Energy bounds for the spin-½ Heisenberg chain with bonds from the substitution A → AB, B → AAAB

An infinite chain has spins Sₙ of length ½ (ħ = 1). A bond of type A adds −2 Sₙ·Sₙ₊₁ to H, and one of type B adds Sₙ·Sₙ₊₁. The letters are those of the infinite word that A → AB, B → AAAB generates. Bound the ground-state energy per site, e.

Bounds are rounded outwards (lower ones down, upper ones up). Gaps come from the printed bounds.

The word begins ABAAABABABABAAABABAAABAB. The letter counts transform by [[1, 3], [1, 1]], with leading eigenvalue 1 + √3, so A and B have frequencies (3 − √3)/2 and (−1 + √3)/2. Counting longer words in the substituted ones gives theirs likewise. Share each term equally among the windows of three spins that hold it. H is the sum of the windows' operators, so e is at least the mean of their lowest levels.

bonds | frequency | operator | lowest level
AA | 2 − √3 | −S₁·S₂ − S₂·S₃ | −0.5
AB | (−1 + √3)/2 | −S₁·S₂ + 0.5 S₂·S₃ | (1 − 2√7)/8 ≈ −0.5364
BA | (−1 + √3)/2 | 0.5 S₁·S₂ − S₂·S₃ | (1 − 2√7)/8 ≈ −0.5364

So e ≥ −0.5267.

On four spins equal shares give −0.5270. Shares may depend on the word, if they still add up along the chain. These optimized and rounded ones do better:

bonds | frequency | operator | lowest level
AAA | (2 − √3)/2 | −0.5 S₁·S₂ − S₂·S₃ − 0.5 S₃·S₄ | −0.5
AAB | (2 − √3)/2 | −0.5 S₁·S₂ − 1.5 S₂·S₃ + 0.5 S₃·S₄ | −0.7632
ABA | (−1 + √3)/2 | 0 | 0
BAA | (2 − √3)/2 | 0.5 S₁·S₂ − 1.5 S₂·S₃ − 0.5 S₃·S₄ | −0.7632
BAB | (−3 + 2√3)/2 | 0.5 S₁·S₂ − 2 S₂·S₃ + 0.5 S₃·S₄ | (1 − 2√7)/4 ≈ −1.0729

So e ≥ −0.5205.

On five spins equal shares give −0.5108. These optimized and rounded ones do better:

bonds | frequency | operator | lowest level
AAAB | (2 − √3)/2 | 0 | 0
AABA | (2 − √3)/2 | −S₁·S₂ − 1.6 S₂·S₃ + 0.5 S₃·S₄ − 0.4 S₄·S₅ | −0.9969
ABAA | (2 − √3)/2 | −0.4 S₁·S₂ + 0.5 S₂·S₃ − 1.6 S₃·S₄ − S₄·S₅ | −0.9969
ABAB | (−3 + 2√3)/2 | −0.4 S₁·S₂ + 0.4 S₂·S₃ − 0.6 S₃·S₄ + 0.1 S₄·S₅ | −0.5090
BAAA | (2 − √3)/2 | 0 | 0
BABA | (−3 + 2√3)/2 | 0.1 S₁·S₂ − 0.6 S₂·S₃ + 0.4 S₃·S₄ − 0.4 S₄·S₅ | −0.5090

So e ≥ −0.5034.

From above, cut the chain into blocks in symmetrized ground states, so that cut bonds average to zero. For example, open blocks have ground energies −0.500 for A, −0.750 for B, −1.500 for AAA, −1.545 for AAB, −1.541 for ABA and −1.732 for BAB. Optimized cuts give e ≤ −0.341 for blocks of up to 2 spins, −0.407 for 4, −0.432 for 6, −0.445 for 8, −0.452 for 10, −0.457 for 12 and −0.461 for 14. With up to six, the main blocks are BAAAB (64% of the spins), BAB (12%) and BABAB (8%). After 7 substitutions A and B become blocks of 896 and 1552 spins that tile the chain with the frequencies of A and B. On them, matrix-product states of bond dimension 16 have energies of at most −433.03 and −750.38, so the mean energy over the mean length gives e ≤ −0.48339.

In the optimized lower bounds below, each window may pass to the next any operator on their common spins, which can beat the shares printed above. A gap is the distance to −0.48339, as a fraction of |e| ≈ 0.48339.

spins | words | equal shares | gap | optimized | gap | time
3 | 3 | −0.5267 | 9.0% | −0.5267 | 9.0% | 0.1 s
4 | 5 | −0.5270 | 9.0% | −0.5204 | 7.7% | 0.2 s
5 | 6 | −0.5108 | 5.7% | −0.5031 | 4.1% | 0.4 s
6 | 7 | −0.506 | 4.7% | −0.4916 | 1.7% | 0.6 s
7 | 8 | −0.502 | 3.8% | −0.4880 | 0.95% | 1 s
8 | 10 | −0.500 | 3.4% | −0.4863 | 0.60% | 4 s

Hence −0.4863 ≤ e ≤ −0.48339. The lower bound comes from the optimized windows of eight spins in this table, by a separate certificate that is not printed.